Exact dimer ground states of a spin-(½, ½, 2, 2) chain with two dimers per cell

Each cell n ∈ ℤ has spins aₙ, bₙ, cₙ and dₙ of lengths ½, ½, 2 and 2 (ħ = 1), in that order. With Tₙ = aₙ + bₙ and Uₙ = cₙ + dₙ,

H = D + λV, D = Σₙ [0.5 Tₙ² + 0.5 Uₙ²], V = Σₙ [cₙ·Tₙ − aₙ₊₁·Uₙ].

Singlets on these dimers have energy 0. Bracket the range −λ₋ ≤ λ ≤ λ₊ in which no state is lower.

Bounds are rounded outwards (lower ones down, upper ones up), but values after ≈ are rounded to the nearest. Percentages come from the printed bounds.

If C is a spin, or a sum of spins, outside a dimer of total spin T, and has length at most ℓ, then −r T²/2 ≤ C·T ≤ ℓ T²/2, with r = 1 for ℓ = ½ and ℓ + 1 otherwise, the triplet being the worst case. H ≥ 0 as long as each dimer's term in D pays for its terms in λV.

For λ > 0, the terms of V, grouped by dimer, obey cₙ·Tₙ ≥ −3 Tₙ²/2 and −aₙ₊₁·Uₙ ≥ −(1/2) Uₙ²/2, so λ₊ ≥ 1/3. H is also the sum of the translates of

0.5 T₁² + 0.5 U₁² + λ[c₁·T₁ − a₂·U₁],

which on a₁…a₂ first turns negative at |λ| = 0.6451 for total spin ½, 0.5718 for 3/2, 1.0911 for 5/2 and 1.8829 for 7/2 (and no sooner for any other), so λ₊ ≥ 0.571.

Any state with ⟨λV⟩ < 0 wins once |λ| > ⟨D⟩/|⟨V⟩|. Trial states that gained little or nothing are left out. As a product state that repeats every cell, couple b₁ + d₁ (spin 5/2) with c₁ to total spin ½, pointing up, so that ⟨b₁·c₁⟩ = −7/5, ⟨c₁·d₁⟩ = −28/5, ⟨bᶻ₁⟩ = 7/30, ⟨dᶻ₁⟩ = 14/15 and ⟨cᶻ₁⟩ = −2/3; point a₁ up. Per cell this has ⟨D⟩ = 19/15 and ⟨V⟩ = −28/15, so λ₊ ≤ 19/28 ≈ 0.6786. The best state of a finite run, with singlets elsewhere, gives λ₊ ≤ 0.6093 on a₁…d₁ (total spin 1), 0.5958 on a₁…b₂ (1) and 0.5844 on a₁…d₂ (1). Matrix-product states of bond dimension χ give λ₊ ≤ 1.5057/2.5977 ≤ 0.5797 (χ = 8) and 1.5052/2.5996 ≤ 0.5791 (χ = 16). Sharing each term among its copies in a cluster, equally or optimally, gives these lower bounds on λ₊:

best cluster tried of each length | equal shares | optimized | short of 0.5791 by | time
a₁…a₂ | 0.5718 | 0.5718 | 1.3% | 0.03 s
d₁…a₃ | 0.5718 | 0.5718 | 1.3% | 0.05 s
c₁…a₃ | 0.481 | 0.5718 | 1.3% | 0.5 s
a₁…d₂ | 0.550 | 0.5744 | 0.81% | 2 s

So 0.5744 ≤ λ₊ ≤ 0.5791. The lower bound comes from the row a₁…d₂, and the upper from the state with χ = 16, by separate certificates that are not printed.

For λ < 0, the terms of −V, grouped by dimer, obey −cₙ·Tₙ ≥ −2 Tₙ²/2 and aₙ₊₁·Uₙ ≥ −Uₙ²/2, so λ₋ ≥ 1/2. H is also the sum of the translates of

0.5 T₁² + 0.5 U₁² + λ[c₁·T₁ − a₂·U₁],

which on a₁…a₂ first turns negative at |λ| = 0.6575 for total spin ½, 0.7180 for 3/2, 1.2854 for 5/2 and 1.8493 for 7/2 (and no sooner for any other), so λ₋ ≥ 0.657.

As a product state that repeats every two cells, couple b₁ + c₁ (spin 5/2) with d₁ to total spin ½, pointing up, so that ⟨b₁·d₁⟩ = −7/5, ⟨c₁·d₁⟩ = −28/5, ⟨bᶻ₁⟩ = 7/30, ⟨cᶻ₁⟩ = 14/15 and ⟨dᶻ₁⟩ = −2/3; likewise b₂ + c₂ with d₂, pointing down; point a₁ up and a₂ down. Per cell this has ⟨D⟩ = 19/15 and ⟨V⟩ = 8/5, so λ₋ ≤ 19/24 ≈ 0.7917. Finite runs give λ₋ ≤ 0.7387 on a₁…d₁ (total spin 1), 0.7155 on a₁…b₂ (1) and 0.6896 on a₁…d₂ (1). Matrix-product states give λ₋ ≤ 1.3318/1.9668 ≤ 0.6772 (χ = 8), 1.1530/1.7263 ≤ 0.668 (χ = 16) and 1.1587/1.7365 ≤ 0.6673 (χ = 32). Clusters give these lower bounds on λ₋:

best cluster tried of each length | equal shares | optimized | short of 0.6673 by | time
a₁…a₂ | 0.6575 | 0.6575 | 1.5% | 0.02 s
d₁…a₃ | 0.6575 | 0.6575 | 1.5% | 0.03 s
a₁…c₂ | 0.4999 | 0.6577 | 1.4% | 0.07 s
a₁…d₂ | 0.616 | 0.6608 | 0.97% | 2 s

So 0.6608 ≤ λ₋ ≤ 0.6673. The lower bound comes from the row a₁…d₂, and the upper from the state with χ = 32, by separate certificates that are not printed.